Density-matrix conditions for a seven-site cluster with 15 bonds in the Hubbard model

The seven sites have one orbital each, and the 15 bonds are 1–2–…–7, 1–4, 1–7, 2–4, 2–5, 2–6, 2–7, 3–6, 4–6 and 4–7. The Hamiltonian is H = −t Σ hᵢⱼ + U Σ nᵢ↑nᵢ↓, where hᵢⱼ = Σσ (c†ᵢσ cⱼσ + h.c.) hops along a bond. Here t = 1 and U = 3, so energies are in units of t.

We bound E₀, the lowest energy of this finite lattice model with five electrons and any spin, by minimizing ⟨H⟩ under conditions that every two-electron density matrix obeys. The dual solutions are verified in interval arithmetic.

Bounds are rounded outwards (lower ones down, upper ones up). Gaps, gains and their percentages come from the printed numbers.

The one-electron levels are −4.543, −0.773, 0, 0.472, 1, 1.642 and 2.202, so five free electrons leave an open shell, with one in the orbital at 0. The best determinant found gives E₀ ≤ −8.385 and a Lanczos vector of spin 1/2 over 735 determinants gives E₀ ≤ −8.767, a correlation energy of 0.382.

Averaged over spin rotations and the four permutations of the sites that preserve H, the one- and two-electron density matrices have 287 distinct entries, which fix ⟨H⟩ and are tied by ⟨Σnᵢ⟩ = 5 and ⟨c†c(Σnᵢ − 5)⟩ = 0. Condition D asks for ⟨A†A⟩ ≥ 0 for every combination A of products cc, which gives blocks of 28 singlet and 21 triplet pairs. Alone, it lets all 10 electron pairs take the ground state of two electrons with the one-body terms divided by 4. That energy is at least −2.0299 for a singlet and −1.3291 for a triplet, so E₀ ≥ 10×(−2.0299) = −20.2990. This puts 4.77 electrons in one orbital.

Q does the same for c†c†, and G for c†c less a constant, with 49 charge and 49 spin operators. T1 and T2 ask for ⟨A†A + AA†⟩ ≥ 0 with A made of ccc or of c†cc, in which three-electron terms cancel; T2 has 343 spin-½ and 147 spin-3/2 operators. Symmetry splits the blocks further.

conditions | largest block | seconds | E₀ ≥ | gap/correlation energy
DQ | 17 | 0.08 | −9.396 | 165%
DG | 27 | 0.1 | −8.926 | 42%
DQG | 27 | 0.1 | −8.910 | 37%
DQG + T1 | 50 | 0.3 | −8.866 | 26%
DQG + T2 terms within a bond | 50 | 0.3 | −8.910 | 37%
DQG + T2 terms on any two sites | 71 | 0.3 | −8.901 | 35%
DQG + T1 + T2 | 155 | 2.5 | −8.797 | 7.9%
DQG at Sᶻ = ½, without the spin average | 53 | 1.4 | −8.836 | 18%

The optima found violate the missing conditions by these lowest eigenvalues, for A with a unit vector of coefficients over distinct products of spin orbitals.

optimum | Q (singlet, triplet) | G (charge, spin) | T1 (spin ½, 3/2) | T2 (spin ½, 3/2)
D | −1.4, −1.4 | −0.47, −7.2 | −1.5, −1.5 | −7.2, −7.2
DQ | imposed | −0.11, −0.16 | −0.062, −0.055 | −0.19, −0.18
DG | −0.032, ≥ 0 | imposed | −0.041, −0.0060 | −0.057, −0.017
DQG | imposed | imposed | −0.025, −0.0036 | −0.035, −0.016
DQG + T1 | imposed | imposed | imposed | −0.0099, −0.011

A most violated T2 operator at the DQG optimum has 2%, 69% and 29% of its weight on one, two and three sites. Of the 0.113 that T1 and T2 gain together, T1 alone brings 39% and T2 within bonds 0%. Taking one block out of DQG lowers its unrounded bound by 0.233 for D's singlets, 0.215 for G's spin block, 0.024 for G's charge block, 0.016 for Q's singlets and 0.009 for D's triplets, and by under 0.001 for Q's triplets. Some of the uncertified optimal moments compare with the symmetry-averaged trial state's as follows.

moment | DQ | DQG | all five | trial state
⟨n₁⟩ | 0.849 | 0.853 | 0.856 | 0.860
⟨n₂⟩ | 0.502 | 0.476 | 0.469 | 0.466
⟨n₃⟩ | 0.866 | 0.898 | 0.906 | 0.909
⟨n₆⟩ | 0.659 | 0.656 | 0.660 | 0.654
⟨n₇⟩ | 0.755 | 0.742 | 0.736 | 0.737
⟨n₁↑n₁↓⟩ | 0.053 | 0.082 | 0.090 | 0.093
⟨n₂↑n₂↓⟩ | 0.007 | 0.028 | 0.035 | 0.037
⟨n₃↑n₃↓⟩ | 0.036 | 0.059 | 0.068 | 0.073
⟨n₆↑n₆↓⟩ | 0.020 | 0.044 | 0.053 | 0.057
⟨n₇↑n₇↓⟩ | 0.026 | 0.053 | 0.058 | 0.061
⟨h₁₂⟩ | 0.572 | 0.572 | 0.571 | 0.565
⟨h₁₇⟩ | 1.340 | 1.273 | 1.290 | 1.315
⟨h₂₃⟩ | 0.484 | 0.495 | 0.498 | 0.498
⟨h₂₄⟩ | 0.912 | 0.913 | 0.916 | 0.917
⟨h₂₆⟩ | 0.722 | 0.746 | 0.751 | 0.761
⟨S₁·S₂⟩ | −0.052 | −0.035 | −0.031 | −0.029
⟨S₁·S₇⟩ | −0.468 | −0.326 | −0.318 | −0.329
⟨S₂·S₃⟩ | −0.054 | −0.037 | −0.031 | −0.028
⟨S₂·S₄⟩ | −0.171 | −0.104 | −0.096 | −0.094
natural occupation 2 | 1.857 | 1.774 | 1.780 | 1.800
natural occupation 3 | 0.894 | 0.975 | 0.993 | 1.000
natural occupation 4 | 0.149 | 0.198 | 0.191 | 0.172

As U varies, the first three rungs give these lower bounds.

U | best determinant | trial spin | E₀ ≤ | DQ | DG | DQG | last gap/correlation energy
−4 | −14.824 | 1/2 | −15.361 | −42.227 | −16.548 | −16.511 | 214%
1 | −9.793 | 1/2 | −9.861 | −9.999 | −9.885 | −9.882 | 31%
2 | −9.017 | 1/2 | −9.250 | −9.628 | −9.332 | −9.322 | 31%
4 | −7.882 | 1/2 | −8.380 | −9.244 | −8.626 | −8.606 | 45%
8 | −6.483 | 1/2 | −7.401 | −8.957 | −7.982 | −7.951 | 60%
16 | −5.032 | 1/2 | −6.544 | −8.778 | −7.535 | −7.492 | 63%